Sturmian bounds for H₁₄¹³⁺ as an eclipsed hexagonal dumbbell

Nucleus 1 (charge 1) is at (0,0,0.75); nucleus 2 (charge 1) is at (0,0,−0.75); nuclei 3–8 (charge 1) are at height z = 1.5, 1.5 from the z axis, at azimuths 0°, 60°, …, 300°; nuclei 9–14 (charge 1) are at height z = −1.5, 1.5 from the z axis, at azimuths 0°, 60°, …, 300°. They are held fixed. An electron in ℝ³, at distances r₁, …, r₁₄ from them, has H = −½Δ − 1/r₁ − … − 1/r₁₄ in atomic units. We enclose its ground energy E.

Bounds are rounded outwards (lower ones down, upper ones up), and the ratios Mv/v up for E's lower bound and down for its upper one. Gaps and percentages of −E come from the printed bounds.

The point group D₆h makes the sites within {1,2} and {3–14} equivalent. The table gives the distances Rᵢⱼ, the potential of the other charges Zⱼ, and ⟨H⟩ (rounded up) in each nucleus's own 1s orbital. Distances, overlaps and matrices are shown rounded, but used unrounded.
site | to 1,2 | to 3–14 | Σ Zⱼ/Rᵢⱼ | 1s energy
1 | 1.5 | 1.68 (×6), 2.70 (×6) | 6.46 | −6.50
3 | 1.68, 2.70 | 1.5 (×2), 2.60 (×2), 3 (×2), 3.35 (×2), 3.97 (×2), 4.24 | 5.07 | −5.31
Site 1 gives E ≤ −6.50, and merging all 14 units of charge gives E ≥ −98.

In the inner product of −½Δ + k²/2, k/rᵢ = Σₙ Pᵢₙ/n, where Pᵢₙ projects on the n² Sturmians of shell n about site i (hydrogen orbitals, all with exponent k). So H ≥ −k²/2 exactly when K = Σ ZᵢPᵢₙ/n is at most k (Birman–Schwinger). Past shell N, replacing 1/n by 1/(N+1) raises K and gives a lower bound on E, while replacing it by 0 gives an upper bound. As Σₙ Pᵢₙ = 1, either leaves a finite matrix.

For N = 1, K ≤ 7 + ½Σ ZᵢPᵢ₁, and that sum's nonzero eigenvalues are those of Mᵢⱼ = S(Rᵢⱼ)Zⱼ, with the overlap S(R) = (1+kR)e^(−kR). For a positive v, the top one lies between the least and greatest (Mv)ᵢ/vᵢ (Collatz–Wielandt). At k = 7.6, S(1.5) = 0.00014 and the rest are under 0.0005. With v = 1 the greatest ratio is 1.001. So K ≤ 7 + 1.001/2 ≤ 7.6, and E ≥ −28.88.
For the upper bound, K ≥ Σ ZᵢPᵢ₁. At k = 1.9, S(1.5) = 0.223, S(1.68) = 0.173, S(2.60) = 0.043, S(2.70) = 0.036, S(3) = 0.022, S(3.35) = 0.013, S(3.97) = 0.0045 and S(4.24) = 0.0029. Here are M, with its columns summed over equivalent sites, and a v:
M | 1,2 | 3–14 | v | Mv/v
1 | 1.223 | 1.254 | 3 | 2.058
3 | 0.209 | 1.613 | 2 | 1.926
So K reaches 1.926 ≥ 1.9, and E ≤ −1.805.

More shells, with k tuned, give these bounds in interval arithmetic. Only functions invariant under D₆h are needed, as the ground state is positive.
N | functions | tail 14/(N+1) | lower | upper | gap/(−E) | time
1 | 2 | 7 | −28.2 | −1.8 | 379% | 20 ms
2 | 7 | 14/3 | −14.3 | −3.0 | 162% | 20 ms
3 | 16 | 7/2 | −9.32 | −4.13 | 74% | 30 ms
4 | 30 | 14/5 | −7.67 | −5.17 | 36% | 20 ms
6 | 77 | 2 | −7.04 | −6.61 | 6.2% | 40 ms
8 | 159 | 14/9 | −6.984 | −6.931 | 0.76% | 70 ms
12 | 463 | 14/13 | −6.9733 | −6.9632 | 0.14% | 0.3 s
16 | 1017 | 14/17 | −6.9712 | −6.9672 | 0.057% | 1.4 s
20 | 1894 | 2/3 | −6.9706 | −6.9685 | 0.030% | 5.2 s
From N = 12 to 20 the gap falls like N^−3.1. The upper bound passes site 1's −6.50 by N = 6. An uncertified Ritz calculation in 638 Gaussians gives −6.9697.

A cut only misprices the weight beyond it. Here, uncertified, are the N = 20 trial state's weights ⟨Pᵢₙ⟩ in percent, the Gaussians' ⟨1/rᵢ⟩ = −∂E/∂Zᵢ, and the same derivative of the N = 2 lower bound.
site | n=1 | 2 | 3 | 4 | 5 | 6 | 7 | n>7 | ⟨1/rᵢ⟩ | at N=2
1 | 20.6 | 28.7 | 23.3 | 16.6 | 8.4 | 1.7 | 0.2 | 0.5 | 1.03 | 2.29
3 | 0.9 | 4.0 | 12.1 | 22.6 | 25.8 | 18.6 | 10.0 | 6.0 | 0.481 | 1.97
So ⟨−½Δ⟩ ≈ −6.970 + 2×1.03 + 12×0.481 ≈ 0.86. Cutting only some sites from 12 shells to 2 drops the lower bound from −6.974 to −13.27 for {3–14} (90% of −E) and −7.117 for {1,2} (2.1%).

Changing the charge of {3–14}, at N = 12:
charge | E
0.25 | [−2.6684, −2.6641]
0.5 | [−4.0963, −4.0904]
0.75 | [−5.5314, −5.5238]
1 | [−6.9733, −6.9632]
1.25 | [−8.423, −8.408]
1.5 | [−9.882, −9.858]
E is concave in it, with slope −12⟨1/r₃⟩. So the chords from 1 to 0.5 and 1.5 prove 0.47 ≤ ⟨1/r₃⟩ ≤ 0.487.